Ground-state bootstrap of coupled anharmonic modes

On the whole of ℝ⁴, with ħ = 1, H = ½(p_x² + p_y² + p_z² + p_w²) + V and
  V = −0.5x² + 0.25x⁴ − 2y² + 0.5y⁴ + 2z² + 0.25z⁴ − 2w² + w⁴ + 0.5x²w² − 0.5z²w² − 0.5xyzw + 2xz.
Bound the ground energy E₀ on both sides.

Bounds, including derived ones, are rounded outwards (lower ones down, upper ones up). Widths, growth factors and percentages come from the printed numbers.

The ground state is invariant under (y, w) → (−y, −w) and (x, z) → (−x, −z). The partial derivatives of V are
  V_x = x³ + xw² − 0.5yzw − x + 2z
  V_y = −0.5xzw + 2y³ − 4y
  V_z = −0.5xyw + z³ − zw² + 2x + 4z
  V_w = x²w − 0.5xyz − z²w + 4w³ − 4w
Stationarity, ⟨[H, O]⟩ = 0, gives
  O = xp_x: ⟨p_x²⟩ = ⟨x⁴⟩ + ⟨x²w²⟩ − 0.5⟨xyzw⟩ − ⟨x²⟩ + 2⟨xz⟩
  O = yp_y: ⟨p_y²⟩ = −0.5⟨xyzw⟩ + 2⟨y⁴⟩ − 4⟨y²⟩
  O = zp_z: ⟨p_z²⟩ = −0.5⟨xyzw⟩ + ⟨z⁴⟩ − ⟨z²w²⟩ + 2⟨xz⟩ + 4⟨z²⟩
  O = wp_w: ⟨p_w²⟩ = ⟨x²w²⟩ − 0.5⟨xyzw⟩ − ⟨z²w²⟩ + 4⟨w⁴⟩ − 4⟨w²⟩
  O = xp_z − zp_x: −⟨x³z⟩ − 0.5⟨x²yw⟩ + ⟨xz³⟩ − 2⟨xzw²⟩ + 0.5⟨yz²w⟩ + 2⟨x²⟩ + 5⟨xz⟩ − 2⟨z²⟩ = 0
  O = yp_w − wp_y: ⟨x²yw⟩ − 0.5⟨xy²z⟩ + 0.5⟨xzw²⟩ − 2⟨y³w⟩ − ⟨yz²w⟩ + 4⟨yw³⟩ = 0
So E₀ = ⟨ε⟩, with ε = 0.75x⁴ + 1.5x²w² − 1.5xyzw + 1.5y⁴ + 0.75z⁴ − 1.5z²w² + 3w⁴ − x² + 4xz − 4y² + 4z² − 4w².

Every state has ⟨O†O⟩ ≥ 0, and the ground state also has ⟨O†[H, O]⟩ ≥ 0, as O cannot lower its energy. For O = ∂_x + W, with a polynomial W, these are ⟨P⟩ ≥ 0 and ⟨N⟩ ≥ 0, where
  P = xV_x + W² − W_x, N = ½V_xx − 2WV_x + 0.5|∇W|², and likewise in the other variables.

From below:
  O = ∂_x + 0.7x + 0.8z: P₁ = x⁴ + x²w² − 0.5xyzw − 0.51x² + 3.12xz + 0.64z² − 0.7
  O = ∂_y + 0.3y + 0.3w: P₂ = −0.5xyzw + 2y⁴ − 3.91y² + 0.18yw + 0.09w² − 0.3
  O = ∂_z + 0.8x + 1.4z: P₃ = −0.5xyzw + z⁴ − z²w² + 0.64x² + 4.24xz + 5.96z² − 1.4
  O = ∂_w + 0.3y + 0.7w: P₄ = x²w² − 0.5xyzw − z²w² + 4w⁴ + 0.09y² + 0.42yw − 3.51w² − 0.7
  ε − 0.5P₁ − 0.5P₂ − 0.5P₃ − 0.5P₄ = 0.25x⁴ + 0.5x²w² − 0.5xyzw + 0.5y⁴ + 0.25z⁴ − 0.5z²w² + w⁴ − 1.065x² + 0.32xz − 2.09y² − 0.3yw + 0.7z² − 2.29w² + 1.55
This equals −3 + vᵀGv, where the positive pivots of G's Gaussian elimination show that it is a sum of squares:
  v = (w², z², yw, y², xz, x², 1), G = [1, −0.25, 0, −0.11, 0, 0.25, −1.145; −0.25, 0.25, 0, 0, 0, −0.16, 0.35; 0, 0, 0.22, 0, −0.25, 0, −0.15; −0.11, 0, 0, 0.5, 0, 0, −1.045; 0, 0, −0.25, 0, 0.32, 0, 0.16; 0.25, −0.16, 0, 0, 0, 0.25, −0.5325; −1.145, 0.35, −0.15, −1.045, 0.16, −0.5325, 4.55], pivots ≈ 1.0, 0.19, 0.22, 0.48, 0.036, 0.14, 0.082
Hence E₀ ≥ −3.

From above:
  O = ∂_x + 1.7x + 0.2z: N₅ = −3.4x⁴ − 0.4x³z − 3.4x²w² + 1.7xyzw − 0.4xzw² + 0.2yz²w + 4.9x² − 6.4xz − 0.8z² + 0.5w² + 0.965
  O = ∂_y + 1.2y: N₆ = 1.2xyzw − 4.8y⁴ + 12.6y² − 1.28
  O = ∂_z + 0.2x + 2.3z: N₇ = 0.2x²yw + 2.3xyzw − 0.4xz³ + 0.4xzw² − 4.6z⁴ + 4.6z²w² − 0.8x² − 10.8xz − 16.9z² − 0.5w² + 4.665
  O = ∂_w + 2.6w: N₈ = −5.2x²w² + 2.6xyzw + 5.2z²w² − 20.8w⁴ + 0.5x² − 0.5z² + 26.8w² + 1.38
  −ε − 0.24N₅ − 0.315N₆ − 0.227N₇ − 0.154N₈ = 0.066x⁴ + 0.096x³z − 0.0454x²yw + 0.1168x²w² − 0.2085xyzw + 0.0908xz³ + 0.0052xzw² + 0.012y⁴ − 0.048yz²w + 0.2942z⁴ − 0.345z²w² + 0.2032w⁴ − 0.0714x² − 0.0124xz + 0.031y² + 0.1053z² − 0.1337w² − 1.099875
This equals −1.2 + vᵀGv:
  v = (w², z², yw, y², xz, x², 1), G = [0.2032, −0.1725, 0, −0.03, 0.0026, 0.0584, −0.06685; −0.1725, 0.2942, −0.024, 0, 0.0454, −0.1, 0.05265; 0, −0.024, 0.06, 0, −0.10425, −0.0227, 0; −0.03, 0, 0, 0.012, 0, 0, 0.0155; 0.0026, 0.0454, −0.10425, 0, 0.2, 0.048, −0.0062; 0.0584, −0.1, −0.0227, 0, 0.048, 0.066, −0.0357; −0.06685, 0.05265, 0, 0.0155, −0.0062, −0.0357, 0.100125], pivots ≈ 0.20, 0.15, 0.056, 0.0029, 0.018, 0.0056, 0.051
Hence E₀ ≤ 1.2.

Give weight 1 to x, y, z and w and weight 2 to each momentum. Both conditions, for all O up to a total weight, and stationarity, for products of two such O, form a semidefinite program in the moments. Its least and greatest ⟨H⟩ bound E₀, and its duals are checked exactly. The width between the bounds is relative to the zero-point energy, E₀ − min V ≈ 4.15.

constraints | free moments | lower | upper | width | seconds
⟨V⟩ with position moments only | 25 | −4.1111 | none | — | 0.03
weight 2, without ⟨O†[H, O]⟩ ≥ 0 | 23 | −2.71 | none | — | 0.05
weight 2 (19 operators) | 23 | −2.71 | 1.08 | 0.91 | 0.08
weight 3 (55 operators) | 79 | −0.15 | 0.80 | 0.23 | 0.6
weight 4 (140 operators) | 209 | 0.0280 | 0.31 | 0.068 | 15

Trial states give E₀ ≤ 0.30 (Hartree product) and E₀ ≤ 0.0348 (26 oscillator states a variable).

With constraints left out at weight 3, each bound's distance from the opposite end of the best interval, [0.0280, 0.0348], grows by the factor in brackets:

restriction | lower | upper
momenta appear in no product | −0.36 (×2.1) | 0.91 (×1.1)
no O above weight 2 mixes variables | −0.70 (×4.0) | 0.88 (×1.1)
⟨O†O⟩ only without momenta | −3.59 (×20) | 0.91 (×1.1)
⟨O†O⟩ only to weight 2 | −2.71 (×15) | 1.08 (×1.4)
no O of weight 3 acts on x | −0.72 (×4.1) | 0.84 (×1.1)

The same constraints bound other means. The further columns are uncertified.

mean of | certified at weight 3 | a loose optimum at weight 2, without ⟨O†[H, O]⟩ ≥ 0 | Hartree product state
x² | [0.58, 1.37] | 1.764 | 0.68
y² | [0.7, 1.9] | 2.26 | 1.38
z² | [0.30, 0.60] | 0.93 | 0.29
w² | [0.40, 0.78] | 1.10 | 0.53
x²y² | [0.4, 2.6] | 3.98 | 0.94
z²w² | [0.14, 0.49] | 1.02 | 0.15
yw | [−0.8, 0.6] | −0.89 | 0 within 10⁻⁴
x⁴ | [1.0, 3.1] | 3.193 | 1.10
p_x² | [0.47, 0.90] | 0.36 | 0.58

The loose optimum has ⟨x⁴⟩/⟨x²⟩² = 1.03, while the true ratio is in [0.5, 9.3]. A Gaussian with variances 0.37, 0.21, 0.23 and 0.41, centred at (−0.65, 1.2, 0.3, −0.08), gives E₀ ≤ 0.577, above the best upper bound by 13% of the zero-point energy. The harmonic approximation min V + ½Σω, with min V ≈ −4.111 and ω ≈ 1.67, 2.29, 3.08, 3.52, gives 1.169, which is provably too high.